Testing second-order perturbation theory for a sextic potential in two dimensions

(a) A particle in two dimensions has H = −∇² + V with V = r⁶/80 + r⁴/5 + r² (ħ²/2m = 1). E₀ is its lowest energy. Let C be the energy through second order in P = r⁶/80 + r⁴/5. First order is too high and the second-order term is negative, which suggests E₀ ≥ C. Prove or refute this.
(b) E₀ is its lowest energy with angular momentum ℓ = 1. The rest is as in (a).

Bounds are rounded outwards (lower ones down, upper ones up), and in the proof C is rounded towards E₀. Gaps and percentages come from the rounded numbers as printed.

(a) The ground state has no node, so work among radial states. Here ∇²ψ = ψ″ + ψ′/r, with weight r.

Without P the state is φ = e^(−r²/2), at energy 2. Averaging over the normalized φ², ⟨rⁿ⁺²⟩/⟨rⁿ⟩ = (n + 2)/2, so ⟨r²⟩ = 1, ⟨r⁴⟩ = 2, ⟨r⁶⟩ = 6, ⟨r⁸⟩ = 24, ⟨r¹⁰⟩ = 120 and ⟨r¹²⟩ = 720. Then the first order is ⟨r⁶/80 + r⁴/5⟩ = 3/40 + 2/5 = 19/40. The correction gφ solves −∇²g + 2rg′ = −r⁶/80 − r⁴/5 + 19/40, and matching powers gives g = −r⁶/960 − 19r⁴/640 − 19r²/160. The second order is
  ⟨g(P − 19/40)⟩ = ⟨−r¹²/76800 − 89r¹⁰/153600 − 19r⁸/2560 − 893r⁶/38400 + 361r⁴/25600 + 361r²/6400⟩ = −3/320 − 89/1280 − 57/320 − 893/6400 + 361/12800 + 361/6400 = −3993/12800
so C = 2 + 19/40 − 3993/12800 = 27687/12800 < 2.1631.

For real W(r), integrating ‖ψ′ + Wψ‖² by parts gives H = A†A + U, with A = d/dr + W and U = V + div W − W², where div W = W′ + W/r (it is enough to treat ψ that vanish near r = 0). As A†A ≥ 0, E₀ ≥ inf U, and a number lies under U if the difference can be written with no negative term. With W = ar, U = r⁶/80 + r⁴/5 + (1 − a²)r² + 2a, and inf U is largest near a = 1.17. For W = 6r/5,
  div W = 12/5 and W² = 36r²/25
  U = r⁶/80 + r⁴/5 − 11r²/25 + 12/5
  U − 543/250 = r⁶/80 + r⁴/5 − 11r²/25 + 57/250 = (r² − 1)²(r²/80 + 71/320) + (1/320)(r² − 7/5)² ≥ 0
so E₀ ≥ 543/250 = 2.172. That exceeds C, so the claim is true here.

Upper bound. The mean energy of any trial state is at least E₀. The state ψ = e^(−ar²/2) has ⟨rⁿ⁺²⟩/⟨rⁿ⟩ = (n + 2)/(2a), and kinetic energy a. So ⟨H⟩ = a + 3/(40a³) + 2/(5a²) + 1/a, which has a minimum near a = 1.32, and a = 4/3 gives E₀ ≤ 4/3 + 81/2560 + 9/40 + 3/4 = 17971/7680 < 2.3400.

A more flexible state does better. Take ψ = (1 + r²/3)φ with φ = e^(−7r²/8), so that ψ′/φ = −7r³/12 − 13r/12. Averaging over the normalized φ², ⟨rⁿ⁺²⟩/⟨rⁿ⟩ = 2(n + 2)/7, so ⟨r²⟩ = 4/7, ⟨r⁴⟩ = 32/49, ⟨r⁶⟩ = 384/343, ⟨r⁸⟩ = 6144/2401 and ⟨r¹⁰⟩ = 122880/16807. Then
  norm = ⟨r⁴/9 + 2r²/3 + 1⟩ = 32/441 + 8/21 + 1 = 641/441
  kinetic = ⟨49r⁶/144 + 91r⁴/72 + 169r²/144⟩ = 8/21 + 52/63 + 169/252 = 473/252
  potential = ⟨r¹⁰/720 + 11r⁸/360 + 37r⁶/144 + 13r⁴/15 + r²⟩ = 512/50421 + 2816/36015 + 296/1029 + 416/735 + 4/7 = 25436/16807
and E₀ ≤ (473/252 + 25436/16807)/(641/441) < 2.3326.

So 2.1720 ≤ E₀ ≤ 2.3326, a gap of 6.9% of the zero-point energy. Numerically (uncertified) E₀ ≈ 2.33171. On the same scale the lower bound misses it by 6.8%, and the upper bounds 2.3400 and 2.3326 by 0.36% and 0.038%. C ≈ 2.16305 lies below the numerical E₀ by 7.2% of that scale.

(b) Writing ψ = re^(iθ)f(r) makes f a radial function in 4 dimensions, with ∇²f = f″ + 3f′/r and weight r³.

Without P the state is φ = e^(−r²/2), at energy 4. Averaging over the normalized φ², ⟨rⁿ⁺²⟩/⟨rⁿ⟩ = (n + 4)/2, so ⟨r²⟩ = 2, ⟨r⁴⟩ = 6, ⟨r⁶⟩ = 24, ⟨r⁸⟩ = 120, ⟨r¹⁰⟩ = 720 and ⟨r¹²⟩ = 5040. Then the first order is ⟨r⁶/80 + r⁴/5⟩ = 3/10 + 6/5 = 3/2. The correction gφ solves −∇²g + 2rg′ = −r⁶/80 − r⁴/5 + 3/2, and matching powers gives g = −r⁶/960 − r⁴/32 − 3r²/16. The second order is
  ⟨g(P − 3/2)⟩ = ⟨−r¹²/76800 − 23r¹⁰/38400 − 11r⁸/1280 − 23r⁶/640 + 3r⁴/64 + 9r²/32⟩ = −21/320 − 69/160 − 33/32 − 69/80 + 9/32 + 9/16 = −99/64
so C = 4 + 3/2 − 99/64 = 253/64 < 3.9532.

For real W(r), integrating ‖f′ + Wf‖² by parts gives H = A†A + U, with A = d/dr + W and U = V + div W − W², where div W = W′ + 3W/r (it is enough to treat f that vanish near r = 0). With W = ar, U = r⁶/80 + r⁴/5 + (1 − a²)r² + 4a, and inf U is largest near a = 1.30. For W = 4r/3,
  div W = 16/3 and W² = 16r²/9
  U = r⁶/80 + r⁴/5 − 7r²/9 + 16/3
  U − 93/20 = r⁶/80 + r⁴/5 − 7r²/9 + 41/60 = (r² − 5/3)²(r²/80 + 69/320) + (5/192)(r² − 9/5)² ≥ 0
so E₀ ≥ 93/20 = 4.65. That exceeds C, so the claim is true here.

Upper bound. The state f = e^(−ar²/2) has ⟨rⁿ⁺²⟩/⟨rⁿ⟩ = (n + 4)/(2a), and kinetic energy 2a. So ⟨H⟩ = 2a + 3/(10a³) + 6/(5a²) + 2/a, which has a minimum near a = 1.43, and a = 3/2 gives E₀ ≤ 3 + 4/45 + 8/15 + 4/3 = 223/45 < 4.9556.

A more flexible state does better. Take f = (1 + 3r²/10)φ with φ = e^(−9r²/10), so that f′/φ = −27r³/50 − 6r/5. Averaging over the normalized φ², ⟨rⁿ⁺²⟩/⟨rⁿ⟩ = 5(n + 4)/18, so ⟨r²⟩ = 10/9, ⟨r⁴⟩ = 50/27, ⟨r⁶⟩ = 1000/243, ⟨r⁸⟩ = 25000/2187 and ⟨r¹⁰⟩ = 250000/6561. Then
  norm = ⟨9r⁴/100 + 3r²/5 + 1⟩ = 1/6 + 2/3 + 1 = 11/6
  kinetic = ⟨729r⁶/2500 + 162r⁴/125 + 36r²/25⟩ = 6/5 + 12/5 + 8/5 = 26/5
  potential = ⟨9r¹⁰/8000 + 51r⁸/2000 + 89r⁶/400 + 4r⁴/5 + r²⟩ = 125/2916 + 425/1458 + 445/486 + 40/27 + 10/9 = 415/108
and E₀ ≤ (26/5 + 415/108)/(11/6) = 4883/990 < 4.9324.

So 4.6500 ≤ E₀ ≤ 4.9324, a gap of 5.7% of the height above the bottom of the well. Numerically (uncertified) E₀ ≈ 4.92995. On the same scale the lower bound misses it by 5.7%, and the upper bounds 4.9556 and 4.9324 by 0.52% and 0.050%. C ≈ 3.95313 lies below the numerical E₀ by 20% of that scale.